Weighted cluster bounds for the pair-hopping model on the Bernal stack of honeycomb lattices at n = 1/2

Spin-½ electrons move on an infinite three-dimensional lattice with sites A, B, C and D in each cell. Each cell's bonds, with the far end's cell offset in brackets, are of two types:
  α (in the layers): A–B, C–D, B–A(1,0,0), D–C(1,0,0), B–A(0,1,0), D–C(0,1,0), with t = 1, W = −2
  β (between layers): B–C, C–B(0,0,1), with t = 0.5, W = −0.5
Coordination numbers are 3 for A and D, and 5 for B and C.

  H = Σ_bonds [−t T_ij − W P_ij],

with T_ij = Σ_σ (c†_iσ c_jσ + h.c.), n_i = n_i↑ + n_i↓ and P_ij = c†_i↑ c†_i↓ c_j↓ c_j↑ + h.c. There are n = 1/2 electrons per site, or 2 per cell, and e is the ground-state energy per site. How well do clusters of 2 to 8 sites bound e from below?

Bounds are rounded outwards (lower ones down, upper ones up), and levels are rounded down unless marked “about”. Unless stated otherwise, gaps and percentages come from the printed numbers.

Single bonds. Sharing each site's terms equally among its bonds writes H − μ Σ n_i, with μ = −4, as a sum of two-site operators h.
  α, 6 per cell (1 = A, 2 = B): h = −T_12 + 2 P_12 + (4/3) n_1 + 0.8 n_2. Its covalent and two ionic singlets form [[32/15, −√2, −√2], [−√2, 8/3, 2], [−√2, 2, 1.6]]. With N = 0 to 4 electrons the lowest levels are 0, 16/15 − (1/15)√241 ≥ 0.0317, 0.0066, 3.2 − (1/15)√241 ≥ 2.1650 and 64/15.
  β, 2 per cell (1 = B, 2 = C): h = −0.5 T_12 + 0.5 P_12 + 0.8(n_1 + n_2). Its covalent and even ionic singlets form [[1.6, −1], [−1, 2.1]]. The levels are 0, 0.3, 1.85 − 0.25√17 ≥ 0.8192, 1.9 and 3.2.
A cell has ⟨Σ n_i⟩ = 2, so e ≥ [6 × (0) + 2 × (0) − 4 × 2]/4 = −2.0000.

Upper bounds come from trial states. Uncorrelated sites, filled at random, have energy 0. A Hartree–Fock state with no appreciable local spins and about equal densities on equivalent sites gives e ≤ −0.9512. Separate rods holding 3/4 of the bonds, in matrix-product states of bond dimension 120, give e ≤ −1.1326. A gap is the distance from a lower bound to −1.1326, relative to the energy 1.1326 gained over the uncorrelated sites.

Anderson's clusters. Averaging a ground state over the lattice's symmetries keeps its energy and gives equivalent terms equal means. The equivalent sites are A ~ D and B ~ C. So if a cluster operator h has the same total coefficient, for each type of term, as one cell of H − μ Σ n_i, then 4e − 2μ = ⟨h⟩, which is at least the lowest level λ of h over all sectors of particle number and Sᶻ. Each bound has its own best μ, and a cluster's means refer to a mixture of the lowest states of h with the right density. The table gives the lower bound on e when each total is shared equally, and when the shares are optimized. Sites are named by position, so B100 is site B of cell (1,0,0).
row | sites | shape | bonds | largest sector | equal weights | optimized | gap | seconds
(a) | A000 B000 C000 | path | 1α 1β | 9 | −2.2895 | −1.7100 | 51% | <0.1
(b) | B000 C000 D000 A010 | path | 2α 1β | 36 | −1.6790 | −1.6790 | 48% | <0.1
(c) | B000 C000 D000 C010 | path | 2α 1β | 36 | −1.9101 | −1.6509 | 46% | 0.1
(d) | A000 B000 C000 A010 A100 | star | 3α 1β | 100 | −1.9860 | −1.6186 | 43% | 0.2
(e) | B000 C000 D000 C010 C100 | tree | 3α 1β | 100 | −1.6811 | −1.5737 | 39% | 0.2
(f) | B000 C000 D000 A010 B010 C010 | 6-ring | 4α 2β | 400 | −1.5818 | −1.5818 | 40% | 0.2
(g) | C000 A001 B001 C001 A011 A101 | star | 3α 2β | 400 | −1.9983 | −1.5836 | 40% | 0.3
(h) | B000 C000 A010 B010 A100 B100 A110 | 6-ring, one dangling site | 6α 1β | 1225 | −1.6484 | −1.5055 | 33% | 1
(i) | B001 C010 A011 B011 C011 A021 A111 | tree | 4α 2β | 1225 | −1.9767 | −1.4996 | 32% | 1
(j) | B000 C000 D000 A010 B010 A100 B100 A110 | 6-ring, two dangling sites | 7α 1β | 4900 | −1.6065 | −1.4936 | 32% | 9
(k) | B011 C100 A101 B101 C101 A111 B111 A201 | tree | 5α 2β | 4900 | −1.9504 | −1.4700 | 30% | 4
With equal weights (d), (e), (g), (h), (i), (j) and (k) each lose to some smaller cluster. Optimized, (e) with 5 sites beats every equal-weight row. At equal size, optimized (i) beats (h) and (k) beats (j) despite having fewer bonds.

Number the sites as listed, from 1. Row (a) has bonds α 12, β 23. Its optimized weights, at μ = −3.2, round to
  h = −6 T_12 − T_23 + 12 P_12 + P_23 + 6.4 n_1 + 5.93 n_2 + 0.47 n_3.
With 0, 1, 2, … electrons the lowest levels are about 0.00, −0.437, −0.442, 0.28, 1.18, 13.39, 25.60. The proved minimum gives e ≥ [−0.4416 − 3.2 × 2]/4 = −1.7104. A separate certificate, not shown, has less rounded coefficients, and its own minimum over all particle numbers gives −1.7100.

Row (d) has bonds α 12 24 25, β 23. Its optimized weights, at μ = −2.38, round to
  h = −6(T_12 + T_24 + T_25)/3 − T_23 + 12(P_12 + P_24 + P_25)/3 + P_23 + 4.76(n_1 + n_4 + n_5)/3 + 4.83 n_2 − 0.07 n_3.
The levels are about 0.00, −0.97, −1.715, −1.712, −1.679, −0.39, 0.23, 2.82, 3.62, 11.91, 19.04. The proved minimum gives e ≥ [−1.7151 − 2.38 × 2]/4 ≥ −1.6188. A separate certificate with less rounded coefficients gives −1.6186.

Row (e) has bonds α 23 34 35, β 12. Its optimized weights, at μ = −2.5, round to
  h = −2.41 T_23 − 3.59(T_34 + T_35)/2 − T_12 + 6.54 P_23 + 5.46(P_34 + P_35)/2 + P_12 + 5 n_3 + 0.16 n_1 + 3.19 n_2 + 1.65(n_4 + n_5)/2.
The levels are about 0.00, −0.83, −1.294, −1.297, −1.298, −0.68, −0.36, 2.17, 3.50, 12.60, 20.00. The proved minimum gives e ≥ [−1.2979 − 2.5 × 2]/4 ≥ −1.5745. A separate certificate with less rounded coefficients gives −1.5737.

Row (k) has bonds α 16 34 46 48 67, β 24 45. In its certificate, at μ = −2.02, h is the sum over rows of the coefficient times the average of the operators.
operators | equal share | mean at equal shares (uncertified) | optimized coefficient, rounded
T_ij on α bonds, total −6:
  T_16, T_67 | 2/5 | 0.07 | −2.51
  T_34, T_48 | 2/5 | 0.39 | −1.55
  T_46 | 1/5 | 0.22 | −1.94
P_ij on α bonds, total 12:
  P_16, P_67 | 2/5 | −0.65 | 4.26
  P_34, P_48 | 2/5 | −0.44 | 3.26
  P_46 | 1/5 | −0.27 | 4.48
n_i on A and D, total 4.04:
  n_3, n_8 | 2/3 | 0.28 | 0.76
  n_6 | 1/3 | 0.93 | 3.28
n_i on B and C, total 4.04:
  n_1, n_7 | 2/5 | 0.55 | 1.15
  n_2, n_5 | 2/5 | 0.07 | 0.11
  n_4 | 1/5 | 1.25 | 2.78
The terms that leave no choice add −(T_24 + T_45)/2 + (P_24 + P_45)/2.
The levels are about 0.00, −0.82, −1.60, −1.71, −1.840, −1.818, −1.842, −1.67, −1.64, −1.18, −1.06, −0.29, −0.10, 2.50, 4.36, 10.66, 16.16. The proved minimum gives e ≥ [−1.8424 − 2.02 × 2]/4 = −1.4706. A separate certificate with less rounded coefficients gives −1.4700. Equal weights let ⟨n_4⟩ exceed ⟨n_2⟩ by 1.18, and the optimum brings both to about 0.56.

Reweighting (k) gains 0.4804, or 59% of its gap at equal weights. By the unrounded bounds of separate runs, reweighting only n_i gives 93% of that gain, only P_ij gives 16% and only T_ij gives 6%. Reweighting all but n_i gives 18%, all but P_ij gives 95% and all but T_ij gives 99%.

The gap 0.3374 of (k) splits among the terms of H by the difference of their uncertified means:
term | coefficient per site | mean in the bound | in the best trial state | part of the gap
T_ij on α bonds | −1.5 | 0.27150 | 0.03537 | 0.3542
T_ij on β bonds | −0.25 | 0.55883 | 0.02772 | 0.1328
P_ij on α bonds | 3 | −0.30114 | −0.34621 | −0.1352
P_ij on β bonds | 0.25 | −0.07825 | −0.13615 | −0.0145
These approximate parts add up to 0.3373.

Result: −1.4700 ≤ e ≤ −1.1326, a gap of 30%. The lower bound comes from the separate certificate for row (k). The best mean-field energy found, −0.9512, is too high by 0.1814 to 0.5188.